The Ising ferromagnet in a field on a two-dimensional net with coordination 5 and 6, from its Lee–Yang zeros

The infinite net has sites A, B, C and D in each cell (r₁,r₂). The bonds are A–A(0,1), A–B(1,0), A–C, A–C(0,−1), B–B(0,1), B–C, B–C(−1,0), B–D, C–D, C–D(0,−1), D–D(0,1) and their translates, where a bare letter means cell 0. Relative to all spins up, each bond of unlike spins has weight u = e^(−2βJ) = 2/3, and each down spin z = e^(−2βh) = 1/2. Bound p = lim (ln Z)/N per site.

Bounds are rounded outwards (lower ones down, upper ones up), and the table's gaps come from the printed numbers.

By Lee and Yang all zeros lie at z = e^(iθ), so p is the mean of g(x) = ½ ln(1/4 + (1/2)x) over x = 2 − 2cos θ in [0, 4], and g's derivatives alternate in sign. The cluster expansion p = Σ bₖzᵏ gives cₖ = ⟨cos kθ⟩ = −k bₖ, and then ⟨x⟩ = 2 − 2c₁, ⟨x²⟩ = 6 − 8c₁ + 2c₂, and so on.

A cell has two sites of coordination 5 and two sites of coordination 6, eleven bonds, four triangles and seven four-rings. Expanding the density of down spins on Weitz's tree of self-avoiding walks gives, per cell of four sites:
4b₁ = 2u⁵ + 2u⁶, so c₁ = −80/729
4b₂ = 2u⁸ + 6u⁹ − 6u¹¹ − 4u¹², so c₂ ≈ −0.06696
4b₃ = 2u¹⁰ + 4u¹¹ + 13u¹² + 8u¹³ − 31u¹⁴ − (112/3)u¹⁵ + 3u¹⁶ + 26u¹⁷ + (41/3)u¹⁸, so c₃ ≈ −0.05324
4b₄ = 2u¹² + 8u¹³ + 21u¹⁴ + 22u¹⁵ + 7u¹⁶ − 94u¹⁷ − 208u¹⁸ − 34u¹⁹ + 264u²⁰ + 234u²¹ − 29u²² − 136u²³ − 58u²⁴, so c₄ ≈ −0.04474
4b₅ = 3u¹⁴ + 18u¹⁵ + 36u¹⁶ + 58u¹⁷ + 46u¹⁸ − 116u¹⁹ − 406u²⁰ − 716u²¹ − 258u²² + 1458u²³ + 2157u²⁴ + (272/5)u²⁵ − 2131u²⁶ − 1532u²⁷ + 277u²⁸ + 776u²⁹ + (1382/5)u³⁰, so c₅ ≈ −0.03933
4b₆ = 10u¹⁶ + 36u¹⁷ + 72u¹⁸ + 150u¹⁹ + 109u²⁰ − 134u²¹ − 780u²² − 1948u²³ − (13355/6)u²⁴ + 354u²⁵ + 7129u²⁶ + 12312u²⁷ + (4973/2)u²⁸ − 17590u²⁹ − 20062u³⁰ + 1408u³¹ + (34297/2)u³² + 10056u³³ − 2471u³⁴ − 4644u³⁵ − (8501/6)u³⁶, so c₆ ≈ −0.03554
The next cₖ are about −0.0327, −0.0298.

For k = 0, 1, …, the moments mₖ = ⟨xᵏ⟩ begin 1, 1618/729, 3584038/531441, then about 22.5952, 79.3035, 285.996. The means of (4 − x)xᵏ begin 1298/729, 1134050/531441, then about 4.38083, 11.0771, 31.2180. These means, and the rules and series below, use the unrounded cₖ.

A Gauss, Radau or Lobatto rule replaces the spectrum by a few weighted nodes with the same moments up to order K, fixing none, one or both ends of x's range as nodes. The others are the roots of a polynomial that is orthogonal under the weight which vanishes at those ends. The rule integrates a Hermite interpolant of g, whose remainder has one sign, so rules with a node at 0 give lower bounds and the others upper bounds.
K = 1: Lobatto gives (649/1458) g(0) + (809/1458) g(4) ≈ −0.309 + 0.225, so p ≥ −0.084.
   Gauss gives g(1618/729), so p ≤ 0.154.
K = 2: Radau gives 0.2696 g(0) + 0.7304 g(3.039) ≈ −0.187 + 0.208, so p ≥ 0.021.
   Radau gives 0.6356 g(1.198) + 0.3644 g(4) ≈ −0.052 + 0.148, so p ≤ 0.096.
K = 3: Lobatto gives 0.18527 g(0) + 0.53385 g(2.053) + 0.28088 g(4) ≈ −0.1284 + 0.0652 + 0.1139, so p ≥ 0.050.
   Gauss, from the roots of x² − 4.195470x + 2.567758, gives 0.4550 g(0.7439) + 0.5450 g(3.452) ≈ −0.108 + 0.186, so p ≤ 0.078.
K = 4: Radau, from the roots of x² − 5.0623x + 5.2017, gives 0.13650 g(0) + 0.41635 g(1.433) + 0.44715 g(3.629) ≈ −0.095 − 0.007 + 0.162, so p ≥ 0.060.
   Radau, from the roots of x² − 3.1956x + 1.3694, gives 0.3487 g(0.5099) + 0.4287 g(2.686) + 0.2226 g(4) ≈ −0.119 + 0.100 + 0.090, so p ≤ 0.071.

Gaps are relative to the last row's midpoint, p ≈ 0.0665.
K | p ≥ | p ≤ | gap/p
5 | 0.0640 | 0.0684 | 6.6%
6 | 0.0655 | 0.0674 | 2.9%
7 | 0.06610 | 0.06688 | 1.2%
8 | 0.06635 | 0.06670 | 0.53%
These rules and 8 exact moments took 3 s. Up to K = 1 the lower rules don't beat the trivial p ≥ 0. The cluster expansion begins with about 0.05487 + 0.008370 + 0.002218 + 0.0006990 ≈ 0.06616. Over a range of z, until the bounds grow wide, K = 8 gives:
z | p ≥ | p ≤
1/10 | 0.011327 | 0.011328
1/4 | 0.029857 | 0.029859
1/2 | 0.06635 | 0.06670
3/4 | 0.109 | 0.121

The magnetization is M = ⟨(3/4)/(1/4 + (1/2)x)⟩. That function's derivatives have the opposite signs, so the K = 8 rules swap sides and give 0.8309 ≤ M ≤ 0.8370. Using only |cₖ| ≤ 1 beyond order 8 would leave a gap of 0.00079 in p, 2.3 times the one in the row K = 8.